A one-dimensional cluster A₂B₂C with contact forces

The real line holds two bosons A of mass 9, two bosons B of mass 9 and one particle C of mass 1. H = Σpᵢ²/2mᵢ + Σgᵢⱼδ(xᵢ − xⱼ) over ten pairs (ħ = 1), where g(AA) = 1, g(AB) = −4, g(AC) = −1, g(BB) = 1 and g(BC) = −1. Is A₂B₂C stable, and where is the bottom E of its spectrum?

Decimal bounds, including those on the margin of stability, are rounded outwards (lower ones down, upper ones up). Percentages come from the printed bounds.

A pair of reduced mass μ has the cusp exp(−κ|x|), with κ = −μg: κ(AA) = −1 × 9/2 = −9/2, κ(AB) = 4 × 9/2 = 18, κ(AC) = 1 × 9/10 = 9/10, κ(BB) = −1 × 9/2 = −9/2 and κ(BC) = 1 × 9/10 = 9/10. So AB is bound at −½ × 18 × 4 = −36, AC is bound at −½ × 9/10 × 1 = −9/20 and BC is bound at −½ × 9/10 × 1 = −9/20.

Hall–Post: the internal kinetic energy is the sum of the pairs' relative ones with weights (mᵢ + mⱼ)/37, and each weight divides that pair's energy. Dropping the AA and BB repulsion leaves E ≥ −4 × 36/(18/37) − 2 × (9/20)/(10/37) − 2 × (9/20)/(10/37) = −15133/50 = −302.6600.

Barta: E is at least the least Hψ/ψ of any positive ψ. The product ψ of the ten cusps cancels every δ, and decays in each gap at the rate a = Σκ of the pairs spanning it. With vᵢ = −∂ᵢ ln ψ/mᵢ, the 16 orderings up to reflection have
ordering | a | v | Hψ/ψ = −Σ½mv² | probability
AABBC | 162/5, 369/5, 171/5, 18/5 | −18/5, −23/5, 22/5, 17/5, 18/5 | −7479/25 | 0.0697
AABCB | 162/5, 369/5, 171/5, 162/5 | −18/5, −23/5, 22/5, 9/5, 18/5 | −1503/5 | 0.0077
AACBB | 162/5, 369/5, 369/5, 162/5 | −18/5, −23/5, 0, 23/5, 18/5 | −7677/25 | 0.0036
ABABC | 162/5, 144/5, 171/5, 18/5 | −18/5, 2/5, −3/5, 17/5, 18/5 | −2979/25 | 0.1787
ABACB | 162/5, 144/5, 171/5, 162/5 | −18/5, 2/5, −3/5, 9/5, 18/5 | −603/5 | 0.0199
ABBAC | 162/5, 144/5, 171/5, 18/5 | −18/5, 2/5, −3/5, 17/5, 18/5 | −2979/25 | 0.1787
ABBCA | 162/5, 144/5, 171/5, 162/5 | −18/5, 2/5, −3/5, 9/5, 18/5 | −603/5 | 0.0199
ABCAB | 162/5, 144/5, 144/5, 162/5 | −18/5, 2/5, 0, −2/5, 18/5 | −2952/25 | 0.0236
ABCBA | 162/5, 144/5, 144/5, 162/5 | −18/5, 2/5, 0, −2/5, 18/5 | −2952/25 | 0.0118
ACABB | 162/5, 171/5, 369/5, 162/5 | −18/5, −9/5, −22/5, 23/5, 18/5 | −1503/5 | 0.0077
ACBAB | 162/5, 171/5, 144/5, 162/5 | −18/5, −9/5, 3/5, −2/5, 18/5 | −603/5 | 0.0199
BAABC | 162/5, 144/5, 171/5, 18/5 | −18/5, 2/5, −3/5, 17/5, 18/5 | −2979/25 | 0.1787
BAACB | 162/5, 144/5, 171/5, 162/5 | −18/5, 2/5, −3/5, 9/5, 18/5 | −603/5 | 0.0199
BABAC | 162/5, 144/5, 171/5, 18/5 | −18/5, 2/5, −3/5, 17/5, 18/5 | −2979/25 | 0.1787
BACAB | 162/5, 144/5, 144/5, 162/5 | −18/5, 2/5, 0, −2/5, 18/5 | −2952/25 | 0.0118
BBAAC | 162/5, 369/5, 171/5, 18/5 | −18/5, −23/5, 22/5, 17/5, 18/5 | −7479/25 | 0.0697
The least value, in AACBB, proves E ≥ −7677/25 = −307.0800. The probabilities go as 1/Πa, halved for ABCBA and BACAB with no separate mirror image, and averaging with their unrounded values gives E ≤ −147.8168.

The v need not be a gradient. Squaring ∂ᵢ + mᵢvᵢ proves E ≥ −max Σ½mv² whenever the separation speeds of two neighbours, before and after their exchange, add up to at least −2g: −2 for AA, 8 for AB, 2 for AC, −2 for BB and 2 for BC. The optimum rounds to this, with v reversed and negated in mirror images.
ordering | v | Σ½mv²
AABBC | −2.47, −3.47, 3.3, 2.3, 2.89 | 158.62415
AABCB | −2.48, −3.48, 2.9, 1.47, 2.88 | 158.42385
AACBB | −2.43, −3.43, 0, 3.43, 2.43 | 159.0282
ABABC | −4.16, −0.72, 0.51, 3.92, 4.03 | 158.6477
ABACB | −4.05, −0.96, 0.66, 2.23, 4.12 | 158.7899
ABBAC | −4.17, 0.39, −0.61, 3.98, 3.66 | 158.58855
ABBCA | −4.32, 0.59, −0.41, 1.65, 3.97 | 158.589
ABCAB | −4.17, −0.43, 0, 0.43, 4.17 | 158.1642
ABCBA | −4.2, 0.06, 0, −0.06, 4.2 | 158.7924
ACABB | −2.88, −1.47, −2.9, 3.48, 2.48 | 158.42385
ACBAB | −4.12, −2.23, −0.66, 0.96, 4.05 | 158.7899
BAABC | −4.17, 0.39, −0.61, 3.98, 3.66 | 158.58855
BAACB | −4.32, 0.59, −0.41, 1.65, 3.97 | 158.589
BABAC | −4.16, −0.72, 0.51, 3.92, 4.03 | 158.6477
BACAB | −4.2, 0.06, 0, −0.06, 4.2 | 158.7924
BBAAC | −2.47, −3.47, 3.3, 2.3, 2.89 | 158.62415
In BABAC, for instance, BA has 3.44 + 4.56 = 8 with ABBAC, AB has 1.23 + 6.77 = 8 with BBAAC, BA has 3.41 + 4.59 = 8 with BAABC and AC has 0.11 + 1.89 = 2 with BABCA. Hence E ≥ −159.0282.

For an upper bound, let the rate in a gap depend freely on the two groups that it separates: a = 34.2 for A–AB₂C, 34.2 for B–A₂BC, 3.7 for C–A₂B₂, 66 for A₂–B₂C, 35.4 for AB–ABC, 36 for AC–AB₂, 66 for B₂–A₂C and 36 for BC–A₂B.
ordering | probability, rounded to sum to 1 | v | Σ½mv² | contacts Σga
AABBC | 0.0913 | −3.8, −53/15, 10/3, 323/90, 3.7 | 236.0 | 34.2 − 264 + 36 − 3.7 = −197.5
AABCB | 0.0099 | −3.8, −53/15, 10/3, 1.8, 3.8 | 237.8 | 34.2 − 264 − 36 − 34.2 = −300
AACBB | 0.0053 | −3.8, −53/15, 0, 53/15, 3.8 | 242.3 | 34.2 − 66 − 66 + 34.2 = −63.6
ABABC | 0.1703 | −3.8, −2/15, −1/15, 323/90, 3.7 | 129.9 | −136.8 − 141.6 − 144 − 3.7 = −426.1
ABACB | 0.0184 | −3.8, −2/15, −1/15, 1.8, 3.8 | 131.7 | −136.8 − 141.6 − 36 − 34.2 = −348.6
ABBAC | 0.1703 | −3.8, −2/15, −1/15, 323/90, 3.7 | 129.9 | −136.8 + 35.4 − 144 − 3.7 = −249.1
ABBCA | 0.0184 | −3.8, −2/15, −1/15, 1.8, 3.8 | 131.7 | −136.8 + 35.4 − 36 − 34.2 = −171.6
ABCAB | 0.0187 | −3.8, −2/15, 0, 2/15, 3.8 | 130.1 | −136.8 − 35.4 − 35.4 − 136.8 = −344.4
ABCBA | 0.0094 | −3.8, −2/15, 0, 2/15, 3.8 | 130.1 | −136.8 − 35.4 − 35.4 − 136.8 = −344.4
ACABB | 0.0099 | −3.8, −1.8, −10/3, 53/15, 3.8 | 237.8 | −34.2 − 36 − 264 + 34.2 = −300
ACBAB | 0.0184 | −3.8, −1.8, 1/15, 2/15, 3.8 | 131.7 | −34.2 − 36 − 141.6 − 136.8 = −348.6
BAABC | 0.1703 | −3.8, −2/15, −1/15, 323/90, 3.7 | 129.9 | −136.8 + 35.4 − 144 − 3.7 = −249.1
BAACB | 0.0184 | −3.8, −2/15, −1/15, 1.8, 3.8 | 131.7 | −136.8 + 35.4 − 36 − 34.2 = −171.6
BABAC | 0.1703 | −3.8, −2/15, −1/15, 323/90, 3.7 | 129.9 | −136.8 − 141.6 − 144 − 3.7 = −426.1
BACAB | 0.0094 | −3.8, −2/15, 0, 2/15, 3.8 | 130.1 | −136.8 − 35.4 − 35.4 − 136.8 = −344.4
BBAAC | 0.0913 | −3.8, −53/15, 10/3, 323/90, 3.7 | 236.0 | 34.2 − 264 + 36 − 3.7 = −197.5
The unrounded entries give E ≤ −152.1967, and sums of 3, 8 and 24 such functions, with identical particles told apart and then symmetrized, give −152.9643, −154.1574 and −154.5437 (2.6 s).

Against E ≤ −154.5437, relative gaps are 96% for Hall–Post, 99% for Barta and 2.6% for the unrounded v, whose bound is −158.6175 (40 ms). Dropping the AA repulsion lowers that to −172.104. Dropping the BB repulsion lowers that to −172.104. Uncertified, the optimum's multipliers (and the trial state) give probability 0.154 (0.172) to BABAC, 0.154 (0.172) to ABABC and 0.153 (0.157) to BAABC, the trial state's three likeliest orderings, while ⟨δ⟩ is 12.02 (13.15) for AA, 20.53 (20.15) for AB, 3.18 (3.25) for AC, 12.02 (13.16) for BB and 3.18 (3.25) for BC.

The same bound on the fragments gives thresholds of at least −151.9598 for C + A₂B₂, at least −73.8023 for AB + ABC, at least −72.8525 for A + AB₂C, at least −72.8525 for B + A₂BC, at least −69.7054 for AC + AB₂, at least −69.7054 for BC + A₂B, at least −1.2023 for A₂ + B₂C and at least −1.2023 for B₂ + A₂C. So A₂B₂C is stable, by at least 2.5839, or about 1.7% of |E|.